Stark shift of propargyl thiocyanate at 8 kV/cm

Treat propargyl thiocyanate (SMILES C#CCSC#N), with the dihedral C–C–S–C near 180°, as a rigid rotor with principal axes a, b and c, ignoring nuclear spin and any torsion or inversion (whose tunnelling can average away a component of a real dipole). Its calculated dipole (B3LYP/def2-SVPD) is 4.12 D along the a axis. With no angular momentum about the field, a state is a function of the field's direction n = (x, y, z) in the frame (a, b, c). In GHz, with its rounded rotational constants, a coupling of 0.5034 per D·kV/cm and L = −i n×∇ on the unit sphere,

H = 14.2 L_x² + 1.34 L_y² + 1.23 L_z² − 16.6x.

Bound its lowest eigenvalue E, and how well 8 kV/cm orients the dipole. All claims are about this model, not about experiment.

Bounds, including derived ones and any figure marked "at least", are rounded outwards (lower ones down, upper ones up). Gaps and percentages come from the printed bounds.

The field term alone gives E ≥ −16.6. To use the kinetic energy, take Barta's bound E ≥ min Hψ/ψ with ψ = exp(k·n). The linear part of this local energy is (2.57k_x − 16.6)x, when k_y = k_z = 0, and the rest is −14.2(n×k)_x² − 1.34(n×k)_y² − 1.23(n×k)_z². Cancelling the linear part, with k ≈ (6.46, 0, 0), proves E ≥ −56.0, worse than before. The better choice k = (2.2, 0, 0) has

Hψ/ψ ≈ −10.946x − 5.9532y² − 6.4856z².

Add 6.486(x² + y² + z² − 1), which is zero, and complete the squares:

6.486(x − 0.8438)² + 0.5328y² + 0.0004z² − 11.1042.

Done in exact fractions, this gives E ≥ −11.105.

From above, k = (2.5, 0, 0) has |⟨n⟩| = coth 2|k| − 1/(2|k|) = 0.8000908, with |k| = 2.500000, and energy (0.8000908/2.500000)(1.285·2.5² − 16.6·2.5). Hence E ≤ −10.711.

For a convergent ladder, keep the spherical harmonics up to J, and within the rest replace the field term by its minimum, −16.6. That lowers H and leaves only shell J + 1 coupled; higher shells lie above 1.23(J + 2)(J + 3) − 16.6. At J = 0 the coupled levels solve E = −16.6²/[3(−14.03 − E)], the rest of shell 1 lies at −1.17 and −1.06, and the bound is the least of all these.

J | lower | Ritz (upper) | gap/|E| | time
0 | −19 | 0 | 177% | 4 ms
1 | −15.2 | −8.3 | 64% | 6 ms
2 | −11.5 | −10.3 | 11% | 6 ms
3 | −10.759 | −10.698 | 0.57% | 7 ms
4 | −10.7306 | −10.7285 | 0.020% | 7 ms
5 | −10.729887 | −10.729844 | 0.00040% | 8 ms
6 | −10.729876 | −10.729875 | 9.3×10⁻⁶% | 10 ms

So the exponentials miss E by 3.5% from below and 0.18% from above, and the ladder passes them at J = 3 and J = 4. Second-order perturbation theory, −(16.6²/2.57)/3 = −35.7, is too low by at least 24. Harmonic libration about the field, with quanta 6.390 and 6.670, gives half their sum less 16.6, or −10.07, too high by at least 0.65.

E is concave in the field, and its slope against the relative field is −16.6⟨cos⟩, for the angle between dipole and field. At 7.92 and 8.08 kV/cm it is at least −10.59674 and −10.86319, against at most −10.72987 midway. So (−10.59674 + 10.72987)/0.01 ≤ 16.6⟨cos⟩ ≤ (−10.72987 + 10.86319)/0.01, and for propargyl thiocyanate ⟨cos⟩ lies in [0.8019, 0.8032]. The next eigenvalue of this H, 2.57 above E without a field, lies in [0.865048, 0.865100] by the last row's matrices, which is 11.5949 to 11.5950 above it.

Gaps and ratios use the printed bounds unless stated. Intermediate decimals and uncertified values are each rounded from full precision. The comparisons with E use the table's best bounds, which are tighter than the worked exponentials'.